Quantum bond vibrations in a C₁₈H₁₂²⁺ skeleton with three six-membered rings and one eight-membered ring

In a Su–Schrieffer–Heeger model without Coulomb terms, 16 π electrons in all, each of spin ½, move on 18 carbon atoms, bonded along 1–2–3–4–5–6–7–8–9–10–11–12–13–14–15–16–17–8, 1–18–11, 3–10, 9–14. The one-electron matrix h has −t on each of the 21 bonds, and each t is the coordinate of its own untruncated oscillator, with the potential (t − 1)²/κ and the quantum ω. In units of an unstrained bond's hopping, κ = 1 and ω = 0.1. Enclose the ground energy E, counted from the free oscillators' zero-point energy.

Bounds are rounded outwards (lower ones down, upper ones up), and both terms of a bond's energy are rounded so as to lower it. The tables' gaps come from the printed numbers.

At t = 1, det(x + h) = (x² − 2)²(x⁷ + 3x⁶ − 4x⁵ − 16x⁴ − 2x³ + 15x² + 4x − 2)(x⁷ − 3x⁶ − 4x⁵ + 16x⁴ − 2x³ − 15x² + 4x + 2). The occupied Hückel levels are −2.511, −2.052, −1.853, −1.414, −1.414, −1.282, −0.965, −0.637, which before rounding give −24.257. A Lewis structure that doubles 1–18, 2–3, 4–5, 6–7, 8–17, 9–14, 10–11, 12–13, at t = 2, gives E ≤ −8·3 = −24.

At any geometry the electrons' energy is at least −tr|X| − 2μ, with X = h − μ, and tr|X| ≤ tr(A + XA⁻¹X)/2 for every matrix A > 0. That is quadratic in the t's, so H lies above a set of softened harmonic oscillators. For μ = 0 and a diagonal A, each atom adds −A/2. A bond gains −ct², with c the mean of 1/A on its two atoms, and its ground energy is −c/(1 − κc) + (ω/2)(√(1 − κc) − 1).
A = 2.5, as in McClelland's bound, gives E ≥ −18·1.25 − 21(0.6667 + 0.0113) = −36.738. Better, take A = 2.4 on the twelve atoms with two bonds and 2.8 on the six atoms with three bonds:
eight bonds of type 2–2: c = 5/12, 1 − κc = 7/12, energy −0.7143 − 0.0119
eight bonds of type 2–3: c = 65/168, 1 − κc = 103/168, energy −0.6311 − 0.0109
five bonds of type 3–3: c = 5/14, 1 − κc = 9/14, energy −0.5556 − 0.01
So E ≥ −(12·2.4 + 6·2.8)/2 − 8·0.7262 − 8·0.642 − 5·0.5656 = −36.5736.

From above, relaxing the bonds to t = 1 + κp, with p the bond order, moves the levels to −3.88, −3.23, −2.96, −2.34, −2.21, −2.03, −1.52, −1.15, at an elastic cost of 7.207. From the unrounded levels, that determinant gives E ≤ −31.433, and mixing in states with one phonon and one electron–hole pair gives E ≤ −31.528 (40 ms). The unrounded levels' HOMO–LUMO gap goes from 0.372 to 0.854. The tables give upper minus lower bound relative to the upper bound's gain over Hückel, here 7.271. The choice A = |X|, with μ at the Fermi level, makes the inequality exact at one geometry. At the relaxed one its diagonal is 2.23, 2.11, 2.46, 2.02, 2.14, 2.14, 2.02, 2.46, 2.38, 2.38, 2.48, 2.16, 2.16, 2.48, 2.08, 2.23, 2.11, 2.08. The first two rows are worked above, and the last bound is a separate certificate with a full matrix A.
A | E ≥ | gap
a number | −36.738 | 72%
by number of bonds | −36.5736 | 69%
|X| with every t ≈ 1.58 | no bound: the oscillators are unstable | undefined
|X| at the relaxed geometry | no bound: the oscillators are unstable | undefined
optimized (50 ms) | −31.912 | 5.3%

The optimized A leaves frequencies of 0.25 to 0.78 times ω. Against the determinant it loses 0.479, 6.7% of that in the potential's minimum and 93.3% in zero-point energy, while the phonon admixture gains 0.095. Uncertified:
bonds | Hückel p | relaxed t | mean t in the lower bound
1–2, 16–17 | 0.68 | 1.70 | 1.68
1–18, 15–16 | 0.64 | 1.62 | 1.62
2–3, 8–17 | 0.56 | 1.54 | 1.54
3–4, 7–8 | 0.59 | 1.61 | 1.57
3–10, 8–9 | 0.43 | 1.41 | 1.43
4–5, 6–7 | 0.55 | 1.53 | 1.57
5–6 | 0.68 | 1.71 | 1.64
9–10 | 0.56 | 1.56 | 1.54
9–14, 10–11 | 0.53 | 1.54 | 1.53
11–12, 13–14 | 0.51 | 1.45 | 1.47
11–18, 14–15 | 0.58 | 1.61 | 1.58
12–13 | 0.77 | 1.82 | 1.77

one change | range of relaxed t | E ≥, relaxed A | E ≥, optimized A | E ≤ | gap
ω = 0.03 | as above | unstable | −31.586 | −31.463 | 1.7%
ω = 0.3 | as above | unstable | −32.736 | −31.688 | 14%
ω = 0.5 | as above | unstable | −33.473 | −31.821 | 22%
ω = 1 | as above | unstable | −35.122 | −32.083 | 39%
κ = 0.1 | 1.04 to 1.08 | −25.037 | −25.036 | −24.986 | 6.9%
κ = 0.2 | 1.08 to 1.16 | −25.812 | −25.809 | −25.714 | 6.5%
κ = 0.3 | 1.13 to 1.24 | −26.584 | −26.578 | −26.442 | 6.2%
κ = 1.2 | 1.49 to 2.00 | unstable | −33.436 | −32.982 | 5.2%
κ = 1.5 | 1.61 to 2.28 | unstable | −35.742 | −35.164 | 5.3%